An infinite staggered square bilayer of F, with a cell of 2.9 bohr and model ions

The sheet has two perpendicular axes of 2.9 bohr, and each cell holds F at (0, 0, 1), (1/2, 1/2, −1), given as two fractions of those axes and a height z in bohr. The atoms are clamped model ions, with Z = 7, r_c = 0.49 for F. They repel as point charges, and attract an electron by −Z[erf(2r/r_c + 2) + erf(2r/r_c − 2)]/2r. Electrons, N = 14 per cell, move in all of three-dimensional space with kinetic energy p²/2 and repulsion 1/r (atomic units). Bound the ground-state energy per cell, e, in the limit of large periodic supercells. Then do the same for a second geometry (buckled honeycomb sheet), with N = 14. That sheet has two axes of 4.2 bohr at 120°, and each cell holds F at ±(1/3, 2/3, 0.55), given as two fractions of those axes and a height z in bohr.

Bounds are rounded outwards (lower ones down, upper ones up). Gaps, percentages and bounds on energy differences come from the printed numbers.

From below. Replace the repulsion by erf(r/s)/r with s = 0.81, which is smaller and has a positive Fourier transform. Its energy then lies above its tangent at any reference charge (Onsager). Neutralize each ion by Gaussian clouds ∝ exp(−r²/w²), with the charges 5.4 (w = 1.1) + 1.6 (w = 2.2). The electrons become independent, and a cloud of charge q adds q erf(r/√(w² + s²))/r to its ion's potential, which makes it short-ranged:

r | 0.2 | 0.5 | 1 | 2
F | 3.6 | −2.3 | −2.5 | −0.29

The constants per cell are −N/(s√π) = −9.751 for the electrons' self-energy, −27.188 for the clouds', and 9.619 from the leftover repulsions Σqq′ erfc(d/√(w² + w′² + s²))/d between sites at distance d. They come from these pairs, at unrounded d:

pair | d | number per cell | energy
F–F | 2.864 | 4 | 4.435
F–F | 2.900 | 4 | 4.192
F–F | 4.101 | 4 | 0.628
F–F | 5.002 | 8 | 0.290
F–F | 5.800 | 4 | 0.037
others | – | – | 0.037

Neumann walls can only lower the levels, so cut space at a centred slab of thickness 10. Outside it the potential exceeds −0.014, so nothing there lies below the Fermi level, −0.0385. Each screened ion's potential is negative from the walls on, so adding its mirror images lowers the potential inside and makes it periodic. Those bands are certified with 1392 cosine and plane waves, where a Schur complement for the others costs 0.0069, and on 100 k-points, where concavity in k costs 0.16. With both allowances they sum to at least −14.132, and the occupied ones, with all but the farthest waves' part of that complement, are:

band | near k = 0 | sampled range | electrons | energy
1 | −2.484 | −2.484 to −1.631 | 2 | −4.266
2 | −1.835 | −1.857 to −1.526 | 2 | −3.429
3 | −0.918 | −1.278 to −0.840 | 2 | −2.231
4 | −0.412 | −1.137 to −0.412 | 2 | −1.745
5 | −0.360 | −0.818 to −0.342 | 2 | −1.141
6 | −0.207 | −0.639 to −0.111 | 2 | −0.722
7 | 0.052 | −0.474 to 0.052 | 1.36 | −0.328
8 | 0.113 | −0.346 to 0.214 | 0.64 | −0.104
The energies total −13.966. Concavity, the farthest waves and rounding take off another 0.166.

From above. Take Bloch orbitals that vanish on the walls (1323 waves, periodic parts frozen around each of 36 k-points). Confining the electric field to the slab can only raise its energy (Thomson), which bounds the electrostatics by an Ewald sum over mirror images, whose cores only repel. The freezing damps exchange at separation r by no more than a factor 1 − (r/9.5)², and what lies beyond is negative and dropped.

trial state | kinetic | ions and Hartree ≤ | exchange ≤ | e ≤ | time
unpolarized | 21.157 | −47.393 | −7.226 | −33.46 | 28 s

The lower bound depends on the clouds as follows, each with its own s. The sums list the three constants in the order above, and gaps are relative to the trial state's exchange energy.

clouds | s | constants + bands | e ≥ | gap to −33.46, over 7.226 | time
points (w = 0) | 1.5 | −5.266 − 36.860 + 0.902 − 9.160 | −50.39 | 234% | 4 s
7 (w = 1.3) | 0.83 | −9.516 − 27.410 + 6.124 − 10.783 | −41.59 | 113% | 3 s
5.4 (w = 1.1) + 1.6 (w = 2.2) | 0.81 | −9.751 − 27.188 + 9.619 − 14.132 | −41.46 | 111% | 3 s

At fixed clouds, s trades two losses, measured here in the best trial state: the dropped repulsion erfc(r/s)/r, mirror images included, and the energy of the density's fluctuations about its mean.

s | dropped repulsion | fluctuations | constants + bands | e ≥
0.36 | 0.563 | 15.2 | −21.941 − 29.373 + 7.861 − 7.238 | −50.70
0.57 | 1.50 | 7.68 | −13.857 − 28.496 + 8.485 − 9.504 | −43.38
0.81 | 3.25 | 4.28 | −9.751 − 27.188 + 9.619 − 14.132 | −41.46
1 | 5.19 | 2.94 | −7.899 − 26.020 + 10.884 − 19.256 | −42.30
1.2 | 7.74 | 2.11 | −6.582 − 24.738 + 12.607 − 25.709 | −44.43

The walls can also be moved in. The spreads are the electrons' uncertified rms z.

slab | potential outside ≥ | e ≥ (Neumann) | spread | e ≤ (Dirichlet) | spread
7 | −0.21 | −41.71 | some at the floor | −33.16 | 1.31
8 | −0.083 | −41.51 | some at the floor | −33.36 | 1.35
10 | −0.014 | −41.46 | 1.30 | −33.46 | 1.38

So −41.46 ≤ e ≤ −33.46, a gap of 0.571 per electron. Per cell it is 111% of the trial exchange energy and 24% of the upper bound's size. Narrowing the slab to 7 costs 0.25 below and 0.30 above, and there the proved floor outside, which is not sharp, limits the Fermi level. At s = 0.81 the two losses make up 40.6% and 53.5% of the gap, and the band sum's allowances 2.1%, which leaves 3.8% for the rest.

The second sheet. With s = 0.9 and the clouds 5.9 (w = 1.1) + 1.1 (w = 2.7), the pair terms include 5.053 from 3 F–F at 2.663, 1.228 from 6 F–F at 4.200, 0.221 from 3 F–F at 4.973, 0.052 from 6 F–F at 6.509 and 0.017 from 6 F–F at 7.275. In a slab of 9, the floor outside is −0.029 and the bands fill to −0.0314:

band | near k = 0 | sampled range | electrons | energy
1 | −2.106 | −2.106 to −1.838 | 2 | −3.928
2 | −1.321 | −1.745 to −1.321 | 2 | −3.152
3 | −0.714 | −1.047 to −0.714 | 2 | −1.826
4 | −0.714 | −0.848 to −0.695 | 2 | −1.575
5 | −0.628 | −0.628 to −0.389 | 2 | −1.032
6 | −0.347 | −0.445 to −0.131 | 2 | −0.647
7 | −0.217 | −0.251 to 0.017 | 1.34 | −0.209
8 | −0.217 | −0.217 to 0.079 | 0.66 | −0.056
The energies total −12.425. Concavity, the farthest waves and rounding take off another 0.110.

trial state | kinetic | ions and Hartree ≤ | exchange ≤ | e ≤ | time
unpolarized | 19.142 | −46.660 | −6.784 | −34.30 | 19 s

clouds | s | constants + bands | e ≥ | gap to −34.30, over 6.784 | time
points (w = 0) | 1.6 | −4.937 − 34.557 + 1.041 − 10.657 | −49.11 | 218% | 15 s
7 (w = 1.3) | 0.92 | −8.585 − 26.895 + 3.988 − 10.421 | −41.92 | 112% | 15 s
5.9 (w = 1.1) + 1.1 (w = 2.7) | 0.9 | −8.776 − 27.004 + 6.576 − 12.535 | −41.74 | 110% | 12 s

s | dropped repulsion | fluctuations | constants + bands | e ≥
0.41 | 0.629 | 13.0 | −19.265 − 29.746 + 5.407 − 5.949 | −49.56
0.63 | 1.55 | 6.83 | −12.538 − 28.666 + 5.803 − 8.095 | −43.50
0.9 | 3.30 | 3.77 | −8.776 − 27.004 + 6.576 − 12.535 | −41.74
1.1 | 5.02 | 2.64 | −7.181 − 25.660 + 7.382 − 17.087 | −42.55
1.4 | 8.16 | 1.70 | −5.642 − 23.632 + 9.008 − 25.012 | −45.28

slab | potential outside ≥ | e ≥ (Neumann) | spread | e ≤ (Dirichlet) | spread
6 | −0.25 | −42.28 | some at the floor | −33.98 | 0.972
7 | −0.12 | −41.87 | some at the floor | −34.19 | 1.01
9 | −0.029 | −41.74 | 1.02 | −34.30 | 1.06

So −41.74 ≤ e ≤ −34.30, a gap of 0.531 per electron. Per atom, the second energy minus the first lies between −4.14 and 3.58, though the upper bounds alone differ by −0.42.